Power iteration with two-sided bounds for the transverse-field Ising model on an open chain of four sites

The bonds ⟨ij⟩ are 1–2, 2–3, 3–4. With Pauli matrices, H = Σ J ZᵢZⱼ − Σ h Xᵢ. Enclose the lowest eigenvalue E₀ for
  (a) J = −3 on 2–3 and −1 elsewhere; h = 2
  (b) J = −1; h = 3

Bounds are rounded outwards (lower ones down, upper ones up). Percentages come from the rounded numbers as printed.

(a) No off-diagonal element is positive, so by Perron–Frobenius some ground state is nonnegative and has every symmetry. Up to the site permutation (1 4)(2 3), and flipping all spins, the amplitudes (with their weights) are ψ₁ on ↑↑↑↑ (2), ψ₂ on ↓↑↑↑ (4), ψ₃ on ↑↓↑↑ (4), ψ₄ on ↓↓↑↑ (2), ψ₅ on ↓↑↓↑ (2), ψ₆ on ↓↑↑↓ (2). The weight w counts the configurations that share an amplitude. H is symmetric for the squared norm Σ wψ², and ⟨H⟩ = Σ wψ(Hψ)/Σ wψ². On the amplitudes, H acts as
  (Hψ)₁ = −5ψ₁ − 4ψ₂ − 4ψ₃
  (Hψ)₂ = −2ψ₁ − 3ψ₂ − 2ψ₄ − 2ψ₅ − 2ψ₆
  (Hψ)₃ = −2ψ₁ + 3ψ₃ − 2ψ₄ − 2ψ₅ − 2ψ₆
  (Hψ)₄ = −4ψ₂ − 4ψ₃ + ψ₄
  (Hψ)₅ = −4ψ₂ − 4ψ₃ + 5ψ₅
  (Hψ)₆ = −4ψ₂ − 4ψ₃ − ψ₆

For any positive ψ, E₀ lies between the least and the greatest ratio Hψ/ψ (Collatz–Wielandt), taken entry by entry. A well-chosen constant minus H amplifies the ground state. Apply 2 − H repeatedly, removing common factors. Each row gives valid bounds, rounded outwards, with the first entry that sets each, and the best are kept:
ψ | Hψ | least ratio | greatest ratio
(1, 1, 1, 1, 1, 1) | (−13, −11, −5, −7, −3, −9) | −13.0000 (ψ₁) | −3.0000 (ψ₅)
(15, 13, 7, 9, 5, 11) | (−155, −119, −59, −71, −55, −91) | −11.0000 (ψ₅) | −7.8888 (ψ₄)
(185, 145, 73, 89, 65, 113) | (−1797, −1339, −685, −783, −547, −985) | −9.7136 (ψ₁) | −8.4153 (ψ₅)
The last ψ has ⟨H⟩ = (−664890 − 776620 − 200020 − 139374 − 71110 − 222610)/(68450 + 84100 + 21316 + 15842 + 8450 + 25538) ≤ −9.2743.

Hence −9.7136 ≤ E₀ ≤ −9.2743, a gap of 10% of the trial energy's depth below the best unsymmetrized configuration (at −5). Numerically (uncertified) E₀ ≈ −9.2953, so the lower bound has 95% of the slack.

(b) Now
  (Hψ)₁ = −3ψ₁ − 6ψ₂ − 6ψ₃
  (Hψ)₂ = −3ψ₁ − ψ₂ − 3ψ₄ − 3ψ₅ − 3ψ₆
  (Hψ)₃ = −3ψ₁ + ψ₃ − 3ψ₄ − 3ψ₅ − 3ψ₆
  (Hψ)₄ = −6ψ₂ − 6ψ₃ − ψ₄
  (Hψ)₅ = −6ψ₂ − 6ψ₃ + 3ψ₅
  (Hψ)₆ = −6ψ₂ − 6ψ₃ + ψ₆

Apply 3 − H repeatedly:
ψ | Hψ | least ratio | greatest ratio
(1, 1, 1, 1, 1, 1) | (−15, −13, −11, −13, −9, −11) | −15.0000 (ψ₁) | −9.0000 (ψ₅)
(9, 8, 7, 8, 6, 7) | (−117, −98, −83, −98, −72, −83) | −13.0000 (ψ₁) | −11.8571 (ψ₃)
(72, 61, 52, 61, 45, 52) | (−894, −751, −638, −739, −543, −626) | −12.4167 (ψ₁) | −12.0384 (ψ₆)
(555, 467, 397, 461, 339, 391) | (−6849, −5705, −4841, −5645, −4167, −4793) | −12.3406 (ψ₁) | −12.1939 (ψ₃)
The last ψ has ⟨H⟩ = −37724880/3079488 ≤ −12.2503.

Hence −12.3406 ≤ E₀ ≤ −12.2503, a gap of 0.98% of the trial energy's depth below the best unsymmetrized configuration (at −3). Numerically E₀ ≈ −12.2506, so the lower bound has over 99% of the slack.